Building the Kantorovich potential of three electrons on 11 sites of a triangular lattice

A finite lattice model has three electrons, at most one per site. Along two unit vectors at 60°, the sites are A (2,0), B (0,1), C (1,1), D (2,1), E (0,2), F (1,2), G (2,2), H (3,2), J (0,3), K (1,3), L (2,3):

     A
  B C D
   E F G H
    J K L

The Coulomb pair energy 36/r is rounded to w = 36, 21, 18, 14, 12, 10, 10 at squared distances r² = 1, 3, 4, 7, 9, 12, 13. The mean occupations are ρ = A 0.1, B 0.1, C 0.1, D 0.2, E 0.1, F 0.2, G 0.4, H 0.3, J 0.2, K 0.4, L 0.9. A plan is a mixture of configurations (lists of occupied sites) with these means, and V is the least mean repulsion of any plan. No quantum state with these occupations has less.

The pair energies are
   B  C  D  E  F  G  H  J  K  L
A 21 36 36 18 21 18 14 14 14 12
B    36 18 36 21 14 10 18 14 10
C       36 36 36 21 14 21 18 14
D          21 36 36 21 18 21 18
E             36 18 12 36 21 14
F                36 18 36 36 21
G                   36 21 36 36
H                      14 21 36
J                         36 18
K                            36

Given any potential u on the sites, call a configuration's repulsion minus its sum of u its net energy. If c is the lowest of the 165 net energies, averaging gives V ≥ c + Σ u_i ρ_i. Start from the Hartree potential Σ_{j≠i} w_ij ρ_j, rounded: u = A 50, B 44, C 62, D 67, E 59, F 79, G 83, H 71, J 63, K 78, L 56. The lowest is CHK, with c = 53 − 62 − 71 − 78 = −158, so V ≥ −158 + 199.4 = 41.4.

If every lowest configuration has at most k electrons in a set S, but ρ(S) > k, raising u on S by δ gains δ(ρ(S) − k), until a fuller configuration ties. Each step scans many sets for an S with a large gain. It lists the configurations that are lowest, then one that ties with them soonest and its present net energy. A site written twice counts double, and is raised by 2δ.
1. S = L has ρ = 0.9 but gets none from CHK. DJL has 1 there, at 54 − 67 − 63 − 56 = −132, so δ = 26. Now u = (50, 44, 62, 67, 59, 79, 83, 71, 63, 78, 82), c = −158, V ≥ 64.8.
2. S = ABDGHKL has ρ = 2.4 but gets 2 from CHK, DJL. DHK has 3 there, at 63 − 67 − 71 − 78 = −153, so δ = 5. Now u = (55, 49, 62, 72, 59, 79, 88, 76, 63, 83, 87), c = −168, V ≥ 66.8.
3. S = BFGJK has ρ = 1.3 but gets 1 from CHK, DHK, DJL. BGL has 2 there, at 60 − 49 − 88 − 87 = −164, so δ = 4. Now u = (55, 53, 62, 72, 59, 83, 92, 76, 67, 87, 87), c = −172, V ≥ 68.
4. S = EFKL has ρ = 1.6 but gets 1 from BGL, CHK, DHK, DJL. AFL has 2 there, at 54 − 55 − 83 − 87 = −171, so δ = 1. Now u = (55, 53, 62, 72, 60, 84, 92, 76, 67, 88, 88), c = −173, V ≥ 68.6.
5. S = AEGHJKL has ρ = 2.4 but gets at most 2 from AFL, BFL, BGL, CHK, DHK, DJL, DKL, FHK, FHL. EGL has 3 there, at 68 − 60 − 92 − 88 = −172, so δ = 1. Now u = (56, 53, 62, 72, 61, 84, 93, 77, 68, 89, 89), c = −175, V ≥ 69.
6. S = AGHKL has ρ = 2.1 but gets at most 2 from AFL, BGL, CHK, DHK, DJL, DKL, EGL, FHK, FHL, GJL. AHK has 3 there, at 49 − 56 − 77 − 89 = −173, so δ = 2. Now u = (58, 53, 62, 72, 61, 84, 95, 79, 68, 91, 91), c = −179, V ≥ 69.2.
7. S = ACGHKLL has ρ = 3.1 but gets at most 3 from AFL, AHK, BGL, CHK, DHK, DKL, EGL, FHK, FHL, GJL. AGL has 4 there, at 66 − 58 − 95 − 91 = −178, so δ = 1. Now u = (59, 53, 63, 72, 61, 84, 96, 80, 68, 92, 93), c = −182, V ≥ 69.3.

The lowest configurations can now be mixed into ρ, and such a plan attains the bound:
probability | configuration | repulsion | sum of u
0.2 | DKL | 21 + 18 + 36 = 75 | 257
0.2 | FHL | 18 + 21 + 36 = 75 | 257
0.2 | GJL | 21 + 36 + 18 = 75 | 257
0.1 | AKL | 14 + 12 + 36 = 62 | 244
0.1 | BGL | 14 + 10 + 36 = 60 | 242
0.1 | CHK | 14 + 18 + 21 = 53 | 235
0.1 | EGL | 18 + 14 + 36 = 68 | 250
Hence V = 0.2·75 + 0.2·75 + 0.2·75 + 0.1·62 + 0.1·60 + 0.1·53 + 0.1·68 = 69.3, which is 30.49 below the mean field, Σ_{i<j} w_ij ρ_i ρ_j = 99.79. Relative to that 30.49, the gap was 92% initially, 8.2% after step 2, 2.3% after step 4 and 0.33% after step 6.